The mixture A₂B in a two-dimensional trap, with Gaussian forces

Two bosons A of mass 4 and one particle B of mass 1 move in ℝ², each with p²/2m + ½mx² (ħ = ω = 1). A pair at distance r has V = exp(−r²/4) for AA and V = exp(−r²/4) for AB. E is the ground-state energy.

Bounds, including those on the pairs' levels, are rounded outwards (lower ones down, upper ones up); a tiny safety margin can shift even round values. The gap and percentages come from the printed numbers.

The total mass is 8 + 1 = 9. Post's identity makes H − 1 a sum of pair terms ½wp² + ½kr² + V, with k = mm′/9 and w = (m + m′)²/(9mm′). Bazley's projection certifies their levels.
pair | number | k | w | √(wk) | first order | level ≥
AA | 1 | 16/9 | 4/9 | 0.8889 | 0.8889 + 0.8889 | 1.7717
AB | 2 | 4/9 | 25/36 | 0.5556 | 0.5556 + 0.7619 | 1.2797
So E ≥ 1 + 1.7717 + 2 × 1.2797 = 5.3311.

The internal kinetic energy of A₂ can be reshared, since any normalized mix of pᵢ − P/N, pⱼ − P′/N′ and two species' relative momentum is conjugate to r, with P and P′ their total momenta. A share s from N bosons of total mass M gives like pairs w = 4s/M, and n unlike pairs √w = Σ√(s(N − 1)²/Mn) + √((M + M′)²/9MM′n). A gives 0.932 (was 8/9) to AA and 0.068 (was 1/9) to AB (0.19 s to optimize).
pair | w, rounded down | √(wk) | first order | level ≥
AA | 0.932 × 1/2 ≥ 0.46600 | 0.9102 | 0.9102 + 0.8865 | 1.7905
AB | [√(0.068 × 1/16) + √(9/16)]² ≥ 0.66453 | 0.5435 | 0.5435 + 0.7659 | 1.2714
Now E ≥ 1 + 1.7905 + 2 × 1.2714 = 5.3333.

From above take exp(−½Σar²), with a = 1.6 for AA and 0.3 for AB. A pair has ⟨r²⟩ = R and ⟨exp(−r²/4)⟩ = (1 + R/4)^(−1), where R is its resistance in a network of conductances a. Modes within A have stiffness 2 × 1.6 + 1 × 0.3 = 3.5. Energies are rounded up.
pair | R | (1/2)a(1/m + 1/m′) | (1/2)kR | ⟨V⟩ | all such pairs
AA | 2/3.5 ≈ 0.57142857 | 0.40000 | 0.50794 | 0.87501 | 1.78295
AB | (1/2)/3.5 + 1/0.6000 ≈ 1.8095 | 0.18750 | 0.40212 | 0.68853 | 2.55630
With the centre of mass, E ≤ 5.3393.

So 5.3333 ≤ E ≤ 5.3393. The gap 0.0060 is 0.27% of the trial state's Σ|⟨V⟩| = 2.25, and resharing closed 27% of Post's. Gaussians of the unrounded widths overshoot the reshared levels by totals of 0.0002 for AA and 0.0057 for AB, leaving 0.0001 for the trial state's extra kinetic energy and rounding.

Changing only AB gives:
V for AB | A's share to AB | Post | reshared | upper
−exp(−r²/4) | 0.22 | 2.307 | 2.317 | 2.319
0.5 exp(−r²/4) | 0.1 | 4.627 | 4.627 | 4.629
2 exp(−r²/4) | 0.036 | 6.553 | 6.562 | 6.629